Lower bounds from smaller clusters, for t d p̄ μ⁻

Four point charges move in continuous three-dimensional space, with H = Σ pᵢ²/2mᵢ + Σᵢ<ⱼ qᵢqⱼ/rᵢⱼ and ħ = 1. Particles 1 to 4 are t, d, p̄, μ⁻, with charges +1, +1, −1, −1 and masses 26.58, 17.75, 8.88, 1 in muon masses, so that energies are in muonic hartree. Only Coulomb forces act, and nothing decays. E is the bottom of the spectrum, at zero total momentum. Labels such as 13 name groups of particles. Bound E by splitting H.

Bounds are rounded outwards (lower ones down, upper ones up), with the hydrogen molecules' inverse masses rounded down. Gaps, and percentages of them, come from the printed numbers.

If H is split into pieces, E is at least the sum of their ground energies. An attraction −g/r with kinetic energy νk²/2, where the momentum k is conjugate to the separation, has the ground energy −g²/(2ν). An isolated pair has ν = 1/mᵢ + 1/mⱼ:
attracting pairs | g | ν | energy alone
13 | 1 | 1/26.58 + 1/8.88 | −3.328
14 | 1 | 1/26.58 + 1 | −0.4819
23 | 1 | 1/17.75 + 1/8.88 | −2.959
24 | 1 | 1/17.75 + 1 | −0.4733

Drop the repulsions (12, 34) and divide each particle's kinetic energy equally among its attractions. Rounded down, the pairs get ν₁₃ = 0.07511; ν₁₄ = 0.5188; ν₂₃ = 0.08447; ν₂₄ = 0.5281, so E ≥ −½[1/0.07511 + 1/0.5188 + 1/0.08447 + 1/0.5281] ≥ −14.487. Better, particle 1 gives all to 13; 2 gives all to 23; 3 gives 0.58 to 13 and 0.42 to 23; 4 gives 0.5 to 14 and 0.5 to 24. Then ν₁₃ = 0.1029; ν₁₄ = ν₂₄ = 0.5; ν₂₃ = 0.1036, and E ≥ −½[1/0.1029 + 2 × 1/0.5 + 1/0.1036] ≥ −11.686.

At zero total momentum p₁ can be eliminated, and any combination Σcₙpₙ with cⱼ − cᵢ = 1 (and c₁ = 0) is conjugate to the separation of i and j. A semidefinite program picks
k₁₃ = 0.544p₂ + p₃ + 0.338p₄, ν₁₃ = 0.1292
k₁₄ = 0.034p₂ + 0.02p₃ + p₄, ν₁₄ = 0.529
k₂₃ = −0.619p₂ + 0.381p₃ − 0.196p₄, ν₂₃ = 0.1413
k₂₄ = −0.042p₂ − 0.012p₃ + 0.958p₄, ν₂₄ = 0.531
To three decimals, Σνk² is 0.094p₂² + 0.15p₃² + 1.037p₄² + 0.075p₂·p₃ + 0.075p₂·p₄ + 0.075p₃·p₄, and twice the kinetic energy is 0.094p₂² + 0.15p₃² + 1.038p₄² + 0.075p₂·p₃ + 0.075p₂·p₄ + 0.075p₃·p₄. Unrounded, the latter minus the former is positive semidefinite. So E ≥ −½[1/0.1292 + 1/0.529 + 1/0.1413 + 1/0.531] ≥ −9.296.

A triple can also keep part of a repulsion. Each takes a positive part of the kinetic form, which fixes its three ν (rounded here, with their shares of the isolated values; the rest of each is spent in triples that lack that pair). Its energy is at least inf (hφ)/φ for its Hamiltonian h and any φ > 0 (Barta). Here log φ is a polynomial of 255 terms in compactified distances, and Bernstein expansions verify the infimum. With optimized shares:
134: potential −0.23/r₁₃ − 0.79/r₁₄ + 0.61/r₃₄, with ν₁₃ = 0.03601 (24%), ν₁₄ = 0.39225 (38%), ν₃₄ = 0.28062 (25%). Its pair 14 alone would have −0.7955, and the triple is above −0.8085.
234: potential −0.16/r₂₃ − 0.69/r₂₄ + 0.39/r₃₄, with ν₂₃ = 0.03265 (19%), ν₂₄ = 0.44964 (43%), ν₃₄ = 0.31980 (29%). Its pair 24 alone would have −0.5294, and the triple is above −0.5391.
123: potential −0.77/r₁₃ − 0.84/r₂₃ + 0.92/r₁₂, with ν₁₃ = 0.1140 (76%), ν₂₃ = 0.1356 (80%), ν₁₂ = 0.0268 (29%). Its pair 23 alone would have −2.602, and the triple is above −2.6294.
124: potential −0.21/r₁₄ − 0.31/r₂₄ + 0.08/r₁₂, with ν₁₄ = 0.3252 (31%), ν₂₄ = 0.3365 (32%), ν₁₂ = 0.0001 (0.11%). Its pair 24 alone would have −0.1428, and the triple is above −0.2418.
So E ≥ −0.8085 − 0.5391 − 2.6294 − 0.2418 ≥ −4.219.

Alternatively, keep all six forces. At each distance R of its nuclei, a hydrogen molecule's electrons lie above the clamped curve W(R), which includes 1/R and is bounded below separately. Let −ε(s) be the resulting lower bound on the nuclear motion sk²/2 + W, so that ε(0) = 1.1746. Let 3 and 4 play the molecule's electrons, with an inverse mass of at least a = 0.1126, and keep only the relative motion of 1 and 2, whose inverse masses, rounded down, add up to ν = 0.09395. Scaling gives s = ν/a ≥ 0.83, and E ≥ −ε/a = −1.0118/0.1126 ≥ −8.986. Better, give a share θ of the whole potential to this molecule, with a = 0.1126, and the rest to a second, of opposite charges, in which 1 and 2 play the electrons, with inverse mass b = 0.03762. What is left lets the nuclei vibrate with s = (0.09395 − 2b)/a ≥ 0.16 and (1.1126 − 2a)/b ≥ 23. So E ≥ −1.0707θ²/a − 1.0118(1 − θ)²/b, whose maximum, near θ = 0.739, is at least −7.026. The value ε = 1.0118 isn't set by the well, but is all that is proved about W beyond R = 170.

From above, 200 correlated Gaussians give E ≤ −3.865, in ball arithmetic. Relative to that energy:
pieces | E ≥ | gap | seconds
pairs, equal shares | −14.487 | 275% | –
pairs, tuned shares | −11.686 | 202% | –
pairs, mixed momenta | −9.296 | 141% | 0.04
triples | −4.219 | 9.2% | 140
one hydrogen molecule | −8.986 | 132% | –
two hydrogen molecules | −7.026 | 82% | –
Thus −4.219 ≤ E ≤ −3.865, from the row for triples. Triples close 93% of the gap that pairs leave.

The rest is uncertified. The triples' own trial energies add up to −4.163, so up to about 16% of their gap comes from bounding them, and the rest from the splitting. With the repulsions dropped, the best triples would give about −9.00. In the Gaussian state the repulsion is 1.90 (12) and 0.832 (34), or 50% of the pairs' gap of 5.431. Each triple's mean in that state exceeds its bound. The last column is the loss, relative to |E|, of the best splitting without that triple and its copies.
triple | mean | excess, over all copies | loss without it
134 | −0.7073 | 0.1012 | 12%
234 | −0.4242 | 0.1149 | 8.1%
123 | −2.5703 | 0.0591 | 86%
124 | −0.1642 | 0.0776 | 2.5%

The relaxations' optimal ⟨1/r⟩, beside the Gaussian state's:
pairs | coupling | pairs' optimum | triples' optimum | Gaussians
12 | +1 | dropped | 1.1 | 1.90
13 | −1 | 7.74 | 4.7 | 5.71
14 | −1 | 1.89 | 1.0 | 0.858
23 | −1 | 7.08 | 3.0 | 2.96
24 | −1 | 1.88 | 1.1 | 0.938
34 | +1 | dropped | 0.48 | 0.832